An electron in a layer with a Coulomb-like wall potential and an electric field: local-energy bounds

In effective atomic units, H = −½ d²/dz² + 1/z − 0.25z acts in the 1D continuum region 0 < z < 4, with ψ = 0 on both walls. The electric force is 0.25, towards the right wall. Bound E, the lowest level, from both sides.

Bounds, including intermediate ones, are rounded outwards (lower ones down, upper ones up). Gaps and shortfalls come from the printed numbers.

Since 1/z − 0.25z ≥ −0.75, and the lowest level without it is at least 0.3084, E ≥ −0.4416.

Put z = 4x and write ψ = f(x). On 0 < x < 1,
  Hf = [−x f″ + (8 − 32x²)f]/(32x).
The boundary conditions are f(0) = 0 and f(1) = 0. If f > 0 inside, E lies between the extremes of the local energy e = Hf/f (Barta). For e to stay finite, f needs f″(0) = 8f′(0) and f″(1) = 0.

For f = a₀ + a₁x + a₂x² + a₃x³ + a₄x⁴ that means a₀ = 0, 4a₁ − a₂ = 0, a₀ + a₁ + a₂ + a₃ + a₄ = 0 and a₂ + 3a₃ + 6a₄ = 0, so f = 3x + 12x² − 26x³ + 11x⁴ = x(1 − x)(3 + 15x − 11x²). Then e = (63 − 46x − 120x² + 88x³)/(24 + 120x − 88x²), which is least at x = 1 and greatest at x = 0, so −15/56 ≤ E ≤ 2.625.

Degree 5 allows:
  f = x(1 − x)(1 + 5x + 11x² − 11x³) = x + 4x² + 6x³ − 22x⁴ + 11x⁵,
  f′ = 1 + 8x + 18x² − 88x³ + 55x⁴,
  f″ = 8 + 36x − 264x² + 220x³,
  32x·Hf = −4x² + 280x³ − 524x⁴ − 104x⁵ + 704x⁶ − 352x⁷,
  e = (−1 + 69x − 62x² − 88x³ + 88x⁴)/(8 + 40x + 88x² − 88x³).
Expand both polynomials in x^j(1 − x)^(4 − j):
j | numerator | denominator | ratio
0 | −1 | 8 | −0.13
1 | 65 | 72 | 0.90
2 | 139 | 256 | 0.54
3 | −9 | 240 | −0.04
4 | 6 | 48 | 0.13
The denominators are positive, so f has no other zero and e is a weighted mean of the ratios. Rows 0 and 1, rounded outwards, prove −0.13 ≤ E ≤ 0.91. Subdivision sharpens that to −0.13 ≤ E ≤ 0.52, with e least at x = 0.

Degree 8 does better:
  f = x(1 − x)(1 + 5x + 9x² + 6x³ + 2x⁴ − 26x⁵ + 12x⁶) = x + 4x² + 4x³ − 3x⁴ − 4x⁵ − 28x⁶ + 38x⁷ − 12x⁸,
  f′ = 1 + 8x + 12x² − 12x³ − 20x⁴ − 168x⁵ + 266x⁶ − 96x⁷,
  f″ = 8 + 24x − 36x² − 80x³ − 840x⁴ + 1596x⁵ − 672x⁶,
  32x·Hf = 8x² + 36x³ − 72x⁴ + 680x⁵ − 1724x⁶ + 1104x⁷ + 800x⁸ − 1216x⁹ + 384x¹⁰,
  e = (2 + 11x − 7x² + 163x³ − 268x⁴ + 8x⁵ + 208x⁶ − 96x⁷)/(8 + 40x + 72x² + 48x³ + 16x⁴ − 208x⁵ + 96x⁶).
Expand both polynomials in x^j(1 − x)^(7 − j):
j | numerator | denominator | ratio
0 | 2 | 8 | 0.250
1 | 25 | 96 | 0.260
2 | 101 | 480 | 0.210
3 | 363 | 1288 | 0.282
4 | 604 | 2008 | 0.301
5 | 319 | 1616 | 0.197
6 | 117 | 576 | 0.203
7 | 21 | 72 | 0.292
Rows 5 and 4 prove 0.197 ≤ E ≤ 0.301. Subdivision sharpens that to 0.228 ≤ E ≤ 0.292, with e least near x = 0.77.

The next level is Δ ≈ 1.21 higher. Polynomials fitted to flatten e about a numerical solution's energy, checked exactly, give:
degree | lower | upper | gap/Δ | seconds
6 | 0.18 | 0.44 | 0.21 | 0.007
8 | 0.233 | 0.250 | 0.014 | 0.01
10 | 0.2407 | 0.2423 | 0.0013 | 0.02
12 | 0.241514 | 0.241566 | 4.3e-5 | 0.03
15 | 0.24153992 | 0.24154017 | 2.1e-7 | 0.06

At E ≈ 0.2415 the eigenfunction's series begins x + 4x² + 4.05x³ − 2.55x⁴ − 8.98x⁵, and f begins x + 4x² + 4x³ − 3x⁴ − 4x⁵. The printed f of degree 8 has ⟨z⟩ ≈ 2.483, against 2.492 for the eigenfunction (both uncertified). Its bounds are 0.053 Δ apart, while its mean energy is only 5.6e-5 Δ above E (from unrounded values). The comparison bound falls short of the best upper bound by 0.56 Δ (potential's minimum).

The lowest level of H + gz is concave in g, with slope ⟨z⟩. Local-energy bounds put it above 0.266427 at g = 0.01, above 0.216589 at g = −0.01 and below 0.241541 at g = 0. The two chords give 2.4886 ≤ ⟨z⟩ ≤ 2.4952.